Power iteration with two-sided bounds for atoms coupled to cavities on a square pyramid

The bonds ⟨ij⟩ are 1–2, 1–4, 1–5, 2–3, 2–5, 3–4, 3–5, 4–5. N bosonic excitations hop by −Σ t(bᵢ†bⱼ + bⱼ†bᵢ). On sites 1, 2, 3 and 4 a two-level atom holds at most one, at energy δ, and elsewhere a cavity holds any number, at energy 0. Enclose the lowest eigenvalue E₀ for
  (a) N = 3; t = 3; δ = −2
  (b) N = 3; t = 1; δ = 0
  (c) N = 3; t = 3 on 1–2, 1–4, 2–3, 3–4 and 1 elsewhere; δ = 2
  (d) N = 3; t = 2; δ = 1

Bounds are rounded outwards (lower ones down, upper ones up). Percentages come from the rounded numbers as printed.

(a) Use the symmetric wavefunction ψ of the N positions, labelled by the sites' occupations. A hop from a site with n bosons then carries a factor n. No off-diagonal element is positive, so by Perron–Frobenius some ground state is nonnegative and has every symmetry. Up to the site permutations (1 2 3 4) and (1 3), the amplitudes (with their weights) are ψ₁ on 11100 (24), ψ₂ on 11001 (24), ψ₃ on 10101 (12), ψ₄ on 10002 (12), ψ₅ on 00003 (1). The weight w counts the configurations that share an amplitude, times N!/Π nᵢ!. H is symmetric for the squared norm Σ wψ², and ⟨H⟩ = Σ wψ(Hψ)/Σ wψ². On the amplitudes, H acts as
  (Hψ)₁ = −12ψ₁ − 6ψ₂ − 3ψ₃
  (Hψ)₂ = −6ψ₁ − 4ψ₂ − 6ψ₃ − 6ψ₄
  (Hψ)₃ = −6ψ₁ − 12ψ₂ − 4ψ₃ − 6ψ₄
  (Hψ)₄ = −12ψ₂ − 6ψ₃ − 8ψ₄ − 3ψ₅
  (Hψ)₅ = −36ψ₄

For any positive ψ, E₀ lies between the least and the greatest ratio Hψ/ψ (Collatz–Wielandt), taken entry by entry. A well-chosen constant minus H amplifies the ground state. Apply −5 − H repeatedly, removing common factors. Each row gives valid bounds, rounded outwards, with the first entry that sets each, and the best are kept:
ψ | Hψ | least ratio | greatest ratio
(1, 1, 1, 1, 1) | (−21, −22, −28, −29, −36) | −36.0000 (ψ₅) | −21.0000 (ψ₁)
(16, 17, 23, 24, 31) | (−363, −446, −536, −627, −864) | −27.8710 (ψ₅) | −22.6875 (ψ₁)
(283, 361, 421, 507, 709) | (−6825, −8710, −10756, −13041, −18252) | −25.7434 (ψ₅) | −24.1166 (ψ₁)
The last ψ has ⟨H⟩ = −268440264/10764001 ≤ −24.9387.

Hence −25.7434 ≤ E₀ ≤ −24.9387, a gap of 4.2% of the trial energy's depth below the best unsymmetrized configuration (at −6). Numerically (uncertified) E₀ ≈ −24.9750, so the lower bound has 95% of the slack.

(b) Now
  (Hψ)₁ = −2ψ₁ − 2ψ₂ − ψ₃
  (Hψ)₂ = −2ψ₁ − 2ψ₃ − 2ψ₄
  (Hψ)₃ = −2ψ₁ − 4ψ₂ − 2ψ₄
  (Hψ)₄ = −4ψ₂ − 2ψ₃ − 2ψ₄ − ψ₅
  (Hψ)₅ = −12ψ₄

Apply −1 − H repeatedly:
ψ | Hψ | least ratio | greatest ratio
(1, 1, 1, 1, 1) | (−5, −6, −8, −9, −12) | −12.0000 (ψ₅) | −5.0000 (ψ₁)
(4, 5, 7, 8, 11) | (−25, −38, −44, −61, −96) | −8.7273 (ψ₅) | −6.2500 (ψ₁)
(21, 33, 37, 53, 85) | (−145, −222, −280, −397, −636) | −7.5676 (ψ₃) | −6.7272 (ψ₂)
(124, 189, 243, 344, 551) | (−869, −1422, −1692, −2481, −4128) | −7.5239 (ψ₂) | −6.9629 (ψ₃)
The last ψ has ⟨H⟩ = −26486304/3658549 ≤ −7.2395.

Hence −7.5239 ≤ E₀ ≤ −7.2395, a gap of 3.9% of the trial energy's depth below the best unsymmetrized configuration (at 0). Numerically E₀ ≈ −7.2446, so the lower bound has 98% of the slack.

(c) Now
  (Hψ)₁ = −2ψ₂ − ψ₃
  (Hψ)₂ = −2ψ₁ + 4ψ₂ − 6ψ₃ − 2ψ₄
  (Hψ)₃ = −2ψ₁ − 12ψ₂ + 4ψ₃ − 2ψ₄
  (Hψ)₄ = −4ψ₂ − 2ψ₃ − 4ψ₄ − ψ₅
  (Hψ)₅ = −12ψ₄

Apply 4 − H repeatedly:
ψ | Hψ | least ratio | greatest ratio
(1, 1, 1, 1, 1) | (−3, −6, −12, −11, −12) | −12.0000 (ψ₃) | −3.0000 (ψ₁)
(7, 10, 16, 15, 16) | (−36, −100, −100, −148, −180) | −11.2500 (ψ₅) | −5.1428 (ψ₁)
(16, 35, 41, 52, 61) | (−111, −242, −392, −491, −624) | −10.2296 (ψ₅) | −6.9142 (ψ₂)
(175, 382, 556, 699, 868) | (−1320, −3556, −4108, −6304, −8388) | −9.6636 (ψ₅) | −7.3884 (ψ₃)
The last ψ has ⟨H⟩ = −125712720/14563444 ≤ −8.6320.

Hence −9.6636 ≤ E₀ ≤ −8.6320, a gap of 12% of the trial energy's depth below the best unsymmetrized configuration (at 0). Numerically E₀ ≈ −8.6957, so the lower bound has 94% of the slack.

(d) Now
  (Hψ)₁ = −ψ₁ − 4ψ₂ − 2ψ₃
  (Hψ)₂ = −4ψ₁ + 2ψ₂ − 4ψ₃ − 4ψ₄
  (Hψ)₃ = −4ψ₁ − 8ψ₂ + 2ψ₃ − 4ψ₄
  (Hψ)₄ = −8ψ₂ − 4ψ₃ − 3ψ₄ − 2ψ₅
  (Hψ)₅ = −24ψ₄

Apply −H repeatedly:
ψ | Hψ | least ratio | greatest ratio
(1, 1, 1, 1, 1) | (−7, −10, −14, −17, −24) | −24.0000 (ψ₅) | −7.0000 (ψ₁)
(7, 10, 14, 17, 24) | (−75, −132, −148, −235, −408) | −17.0000 (ψ₅) | −10.5714 (ψ₃)
(75, 132, 148, 235, 408) | (−899, −1568, −2000, −3169, −5640) | −13.8236 (ψ₅) | −11.8787 (ψ₂)
The last ψ has ⟨H⟩ = −21375324/1645188 ≤ −12.9926.

Hence −13.8236 ≤ E₀ ≤ −12.9926, a gap of 6.4% of the trial energy's depth below the best unsymmetrized configuration (at 0). Numerically E₀ ≈ −13.0435, so the lower bound has 94% of the slack.